Weighted clusters for a Kitaev-type model in a field on the simplex-decorated square-octagon lattice, K = (1, 1, 1, 1), h = 0.1

Spins 1/2 with Pauli matrices σ = (X, Y, Z) sit on the infinite square-octagon lattice with every site replaced by a fully connected group of sites, one for each of its bonds. Its 2D cell has twelve sites (A1 to A4, B1 to B8), and A4(0,−1) is A4 shifted by (0,−1) cells. Each cell's 18 bonds form four symmetry classes:
class 1, K₁ = 1: x-bonds A1–B1, A2–B4, A3–B5, A4–B6; y-bonds A1–B2, A2–B7, A3–B3, A4–B8 (making three-site paths)
class 2, K₂ = 1: z-bonds B1–B2, B3–B5, B4–B7, B6–B8 (making dimers)
class 3, K₃ = 1: x-bonds B2–B3, B7–B8; y-bonds B1–B4, B5–B6 (making dimers)
class 4, K₄ = 1: z-bonds A1–A4(0,−1), A2–A3(1,0) (making dimers)
H = Σ K σᵞᵢσᵞⱼ − h Σ (Xᵢ + Yᵢ + Zᵢ) counts each bond once, with h = 0.1. Here γ is the bond's own axis. Bound the ground-state energy per site, e.

Bounds are rounded outwards (lower ones down, upper ones up), and the levels in the term-by-term sum down; a tiny safety margin can shift even round values. Gaps and percentages come from the printed numbers.

Let k₁, k₂, k₃, k₄ be the means of ⟨σᵞσᵞ⟩ over each class and m(A), m(B) those of ⟨X + Y + Z⟩ over each letter's sites. Then e = (2/3)k₁ + (1/3)k₂ + (1/3)k₃ + (1/6)k₄ − (1/30)m(A) − (1/15)m(B). A symmetry that permutes the bonds' axes permutes X, Y and Z with them, by a rotation that includes time reversal if the permutation is odd. One bond is diagonal in Bell states, with levels −1, −1, 1, 1. X + Y + Z is ±√3. Term by term, e ≥ −(3/2) × 1 − 0.1733 = −1.6733.

Any state bounds e from above. These repeat a unit along the given cell vectors, perhaps with commuting or disjoint gates on top, so that interval arithmetic can evaluate them on the infinite lattice.
optimized unit | repeated by | e ≤
twelve unentangled spins | (1,0) (0,1) | −0.5074
twelve spins with 18 commuting gates exp(−iθSᶻSᶻ), one a bond, in local axes | (1,0) (0,1) | −0.7276
one 12-site cluster | (1,0) (0,1) | −0.7578
one 12-site cluster joined by two 4-site gates | (1,0) (0,1) | −0.7628

For Anderson's cluster bound, spread one cell's total couplings, 8 for k₁, 4 for k₂, 4 for k₃, 2 for k₄, −0.4 for m(A) and −0.8 for m(B), over the matching terms in a cluster, to make an operator W. Averaged over its symmetry copies, ⟨W⟩ = 12e in the ground state, so e ≥ λ/12 for its lowest eigenvalue λ. The weights can be tuned, and other terms added with weights that cancel over equivalent places, since neither changes that average. These are four of 20 clusters tried with tuned weights, each the best trade-off of bound and simplicity in its size range, except II, picked as a weaker contrast:
I, B1 with its three neighbours and three further sites: B1, B2, A1, B4, B3, B7, A4(0,−1)
II, a class-1 bond with its three neighbours and two further sites: A1, B1, B2, A4(0,−1), B4, A2, B6(0,−1)
III, B1 with its three neighbours and five further sites: B1, B2, A1, B4, B7, A2, B3, A4(0,−1), B8
IV, a class-3 bond with its four neighbours and four further sites: B2, B3, B1, B5, A1, A3, B4, B6, A2(−1,0), A4(0,−1)

The table has certified lower bounds on e, with the number of free weights in brackets. The gap is from a row's best bound to the best trial state's energy, relative to that energy's magnitude, 0.7628.
cluster | sites | bonds by class | equal weights | tuned weights | added one- and two-site terms | gap | seconds
I | 7 | 2+2+2+1 | −0.9055 | −0.8493 (8) | −0.8315 (113) | 9.0% | 2
II | 7 | 4+1+1+1 | −0.9422 | −0.8687 (8) | −0.8494 (95) | 11% | 1
III | 9 | 4+2+3+1 | −0.8653 | −0.8318 (13) | not run | 9.0% | 1
IV | 10 | 4+2+3+2 | −0.8475 | −0.8233 (5) | not run | 7.9% | 1
On IV, tuned weights close 29% of the gap from −0.8475.

Number the sites of IV from 1 to 10. Each row's terms share its weight evenly.
for | terms | equal weight | mean in a ground state of that W | tuned weight
k₁ | 1–5, 2–6 | 4 | −0.574 | 4.51
k₁ | 3–5, 4–6 | 4 | −0.484 | 3.49
k₂ | 1–3, 2–4 | 4 | −0.503 | 4
k₃ | 1–2 | 4/3 | −0.382 | 2.65
k₃ | 3–7, 4–8 | 8/3 | −0.653 | 1.35
k₄ | 5–10, 6–9 | 2 | −0.570 | 2
m(A) | 5, 6 | −0.2 | −0.759 | −0.25
m(A) | 9, 10 | −0.2 | 1.381 | −0.15
m(B) | 1, 2 | −4/15 | 0.700 | −0.37
m(B) | 3, 4 | −4/15 | −0.500 | −0.28
m(B) | 7, 8 | −4/15 | 1.336 | −0.15
Equal weights let m(B) be −0.500 on site 3 but 1.336 on the equivalent site 7. Tuning gives these two terms the weights −0.14 and −0.075, and both means become 0.454 in a mixture of the tuned W's lowest states. With these rounded weights, interval Cholesky factorization proves W ≥ −9.8798, so e ≥ −0.8234. The table's −0.8233 comes from a separate certificate, with the weights tuned to seven decimals.

The best lower bound is the table's entry for IV with tuned weights, whose certificate isn't printed. So −0.8233 ≤ e ≤ −0.7628, which is 0.2554 to 0.3159 below the unentangled state's −0.5074. Diagonalizing 12 sites with periods (1,0) (0,1) gives an uncertified −0.7923.
uncertified mean | optimum of cluster IV | best trial state | difference × coefficient in e
k₁ | −0.5002 | −0.4620 | 0.0255
k₂ | −0.4941 | −0.5055 | −0.0038
k₃ | −0.5556 | −0.5444 | 0.0037
k₄ | −0.6301 | −0.5616 | 0.0114
m(A) | 0.1387 | 0.0915 | 0.0016
m(B) | 0.4539 | 0.1244 | 0.0220
The last column adds up to 0.0604, which differs from cluster IV's gap of 0.0605 owing to rounding.

Retuning cluster I, without added terms, at other values of h gives these bounds, beside some of its uncertified means:
h | e ≥ | m(A) | m(B)
0.3 | −0.9541 | 0.69 | 0.64
0.5 | −1.1057 | 0.88 | 0.84
0.9 | −1.5121 | 1.18 | 1.17
Used as a trial state at another h, the original ground state has energy e + (−(1/3)m(A) − (2/3)m(B))(h − 0.1), which can't be below that row's bound. Since e ≤ −0.7628, h = 0.5 gives (1/3)m(A) + (2/3)m(B) ≤ (−1.1057 + 0.7628)/(−0.4) ≤ 0.858.